Quantum Max Cut on a graph with 7 vertices and 11 edges

On 7 qubits, hᵢⱼ = (1 − SWAPᵢⱼ)/2 projects on a singlet. Bound the top eigenvalue λ of Σ hᵢⱼ over the 11 edges 1–2, 1–6, 2–3, 2–7, 3–4, 3–6, 3–7, 4–5, 4–7, 5–6, 6–7.

Bounds are rounded outwards (lower ones down, upper ones up). Percentages come from the printed bounds, and the share of λ that the matching achieves is rounded down.

Any state's score bounds λ from below. A maximum cut, {1,3,5,7} | {2,4,6}, misses 3–7, and scores 10/2 as a product state. Singlets on the matching 2–7, 3–6, 4–5 leave 1/4 on the other edges, and score 3 + 8/4 = 5.

From above, a star of d edges has Σh ≤ (d+1)/2, so the positive parts of 2⟨h⟩ − 1 form a fractional matching. Its dual, yᵢ + yⱼ ≥ 1 with y = 1/2 on every vertex, gives λ ≤ (11 + 3.5)/2 = 7.25.

Squares of Hermitian operators are nonnegative, and expand by h² = h and {hᵢⱼ, hᵢₖ} = (hᵢⱼ + hᵢₖ − hⱼₖ)/2. Images are under the 4 symmetries generated by (3 7) and (1 5)(2 4).
  (8 − 5h₁₂ − 4(h₂₃ + h₂₇))² = 64 − 35h₁₂ − 30(h₂₃ + h₂₇) − 10(h₁₃ + h₁₇) − 8h₃₇, weight 24, 2 images
  (7 − 3(h₁₆ + h₃₆ + h₅₆ + h₆₇))² = 49 − 19.5(h₁₆ + h₃₆ + h₅₆ + h₆₇) − 4.5(h₁₃ + h₁₅ + h₁₇ + h₃₅ + h₃₇ + h₅₇), weight 44
  (3 − 2(h₂₃ + h₂₇ + h₃₇))² = 9 − 6(h₂₃ + h₂₇ + h₃₇), weight 23, 2 images
The weighted sum is ≥ 0, with constant 2×24×64 + 44×49 + 2×23×9 = 5642. Dropping non-edges, each coefficient of −h should reach 858:
  1–2, 4–5: 24×35 = 840, short by 18 each
  1–6, 5–6: 44×19.5 = 858
  2–3, 2–7, 3–4, 4–7: 24×30 + 23×6 = 858
  3–6, 6–7: 44×19.5 = 858
  3–7: 2×24×8 + 44×4.5 + 2×23×6 = 858
Since h ≤ 1, λ ≤ (5642 + 36)/858 < 6.6178.

Diagonalization certifies 6.41515 ≤ λ ≤ 6.41516. Measured from the lower end, the stars are 13% off and these squares 3.2%. At level k of a hierarchy, a semidefinite program finds the best sum of squares of degree-k polynomials in Paulis or swaps:
  Pauli level 1 (10 moments): λ ≤ 9.5001, 48% off
  swap level 1 (47 moments): λ ≤ 6.4256, 0.16% off
  Pauli level 2 (47 moments): λ ≤ 6.4168, 0.026% off
  swap level 2 (81 moments, 0.3 s): λ ≤ 6.41516, <0.001% off

Uncertified ⟨h⟩ at swap level 1 (in brackets, the top eigenstate), for one edge of each symmetry class: 0.70 (0.70) on 1–2, 0.62 (0.63) on 1–6, 0.64 (0.64) on 2–3, 0.61 (0.61) on 3–6, 0.01 (0.00) on 3–7. The relaxation puts 7.507 on the 21 pairs within {1…7}, where a total spin ≥ 1/2 allows (7 − 1)(7 + 3)/8 = 7.5. That constraint alone gives 6.4248, closing 8% of the gap.

Total spin 7/2 scores 0. For each lower total spin S, the top eigenvalue, and its bound from swap level 1 with ⟨hS²⟩ = S(S+1)⟨h⟩ imposed:
  S = 5/2, irrep [6,1], dimension 7 − 1 = 6: x/2 ≈ 3.057, where x³ − 12x² + 44x − 49 = 0; bound 3.058
  S = 3/2, irrep [5,2], dimension 21 − 7 = 14: 5.158; bound 5.183
  S = 1/2, irrep [4,3], dimension 35 − 21 = 14: 6.415; bound 6.424
Only S = 1/2 has a bound reaching λ.

By the printed squares alone, the matching achieves 5/6.6178 ≥ 75.5% of λ.